Two bosons in a double well, in one dimension

Two bosons (ħ = m = 1) move in the continuum on the whole line, in the potential v(x) = −3/cosh²(x + 1) − 2/cosh²(x − 1). They have the Gaussian repulsion w(r) = exp(−r²). E is the lowest level, and E′ the second level.

Bounds, including those on v, orbital energies and Onsager's cost, are rounded outwards (lower ones down, upper ones up). Tabulated gaps come from the printed numbers.

Cutting the line at ±11 with Neumann conditions can only lower E, and v ≥ −0.001 outside. With one or two particles out there, their repulsion dropped and the rest bounded as below, the energy is at least −2.304 − 0.001 = −2.305 or −2 × 0.001 = −0.002. So a lower bound for |x| < 11 holds on the whole line, up to −2.305.

Inside the cuts, orbitals 1 to 4 have energies of at least −2.304, −1.448, −0.536, −0.023. Dropping w gives E ≥ −2 × 2.304 = −4.608.

Onsager: w is positive definite, so the two particles with countercharges 1.1 and 0.6 at −1 and 1 have energy ≥ 0, self-terms included. In place of their repulsion, v gains 1.1w(|x + 1|) + 0.6w(|x − 1|), at a cost of ½(2 + 1.1² + 0.6²)w(0) + 0.66w(2) ≤ 1.798. The new levels inside the cuts give E ≥ −2 × 1.469 − 1.798 = −4.736, worse than dropping w.

A preliminary trial state gives E ≤ −4.09. Bazley's inequality w ≥ P[P(w + c)⁻¹P]⁻¹P − c holds for any projection P and shift c > 0. If P keeps the orbital products with energy under the cutoff −4.09 + c, all others stay at or above −4.09, and a finite matrix gives the bound. For the orbitals (1,1) alone, ⟨w⟩ ≈ 0.583 would become 1/0.6660 − 1 ≈ 0.502 at c = 1. The cutoff −3.09 keeps (1,1) and (1,2), where 1/(w + 1) ≈ [[0.666, −0.064], [−0.064, 0.742]]. From unrounded entries and orbital energies, H becomes [[−4.094, 0.130], [0.130, −3.392]], which gives −4.118. The best trial state's main configurations in the first eight orbitals have these uncertified weights.
orbitals | energy | in that matrix's lowest state | in the best trial state
(1,1) | −2 × 2.304 = −4.608 | 0.9687 | 0.9399
(1,2) | −2.304 − 1.448 = −3.752 | 0.0313 | 0.0342
(2,2) | −2 × 1.448 = −2.896 | left out | 0.0124
(1,3) | −2.304 − 0.536 = −2.840 | left out | 0.0093
(2,3) | −1.448 − 0.536 = −1.984 | left out | 0.0008
(3,3) | −2 × 0.536 = −1.072 | left out | 0.0007
(1,4) | −2.304 − 0.023 = −2.327 | left out | 0.0006
all others | – | under 0.0005 | 0.0021

Rayleigh–Ritz with walls at ±11 gives upper bounds, and gaps are relative to w's effect, 0.515.
c | cutoff | Neumann states | lower | upper | gap | time
1 | −3.09 | 2 | −4.118 | −4.045 | 14% | 30 ms
2 | −2.09 | 8 | −4.099 | −4.083 | 3.1% | 30 ms
3 | −1.09 | 20 | −4.0949 | −4.0878 | 1.4% | 40 ms
5 | 0.91 | 81 | −4.0936 | −4.0924 | 0.23% | 50 ms
10 | 5.91 | 284 | −4.093327 | −4.093288 | 0.0076% | 0.13 s
30 | 25.91 | 1076 | −4.0933227 | −4.0933204 | 0.00045% | 1.6 s
So −4.0933227 ≤ E ≤ −4.0933204. Even without w, the enclosures of the orbital energies would leave a gap of 6.8×10⁻⁷. The trial state has ⟨w⟩ ≈ 0.434 and largest natural occupations 1.9626, 0.0348, 0.0025, 0.0001, with 1.47 and 0.53 particles nearest to x = −1 and 1.

The same method encloses the other states.
state | bound without w (inside the cuts) | main orbitals and weight | lower | upper | minus E
second level | −3.752 | (1,2), 90% | −3.3593217 | −3.3593194 | [0.7339987, 0.7340033]
third level | −2.896 | (1,3), 51% | −2.5609358 | −2.5609316 | [1.5323846, 1.5323911]

Other repulsions give:
w | E | E′ − E
0.1 exp(−r²) | [−4.54996, −4.54995] | [0.84235, 0.84237]
0.25 exp(−r²) | [−4.46566, −4.46565] | [0.82119, 0.82121]
0.5 exp(−r²) | [−4.33184, −4.33183] | [0.78725, 0.78728]
1.5 exp(−r²) | [−3.89921, −3.89920] | [0.71529, 0.71532]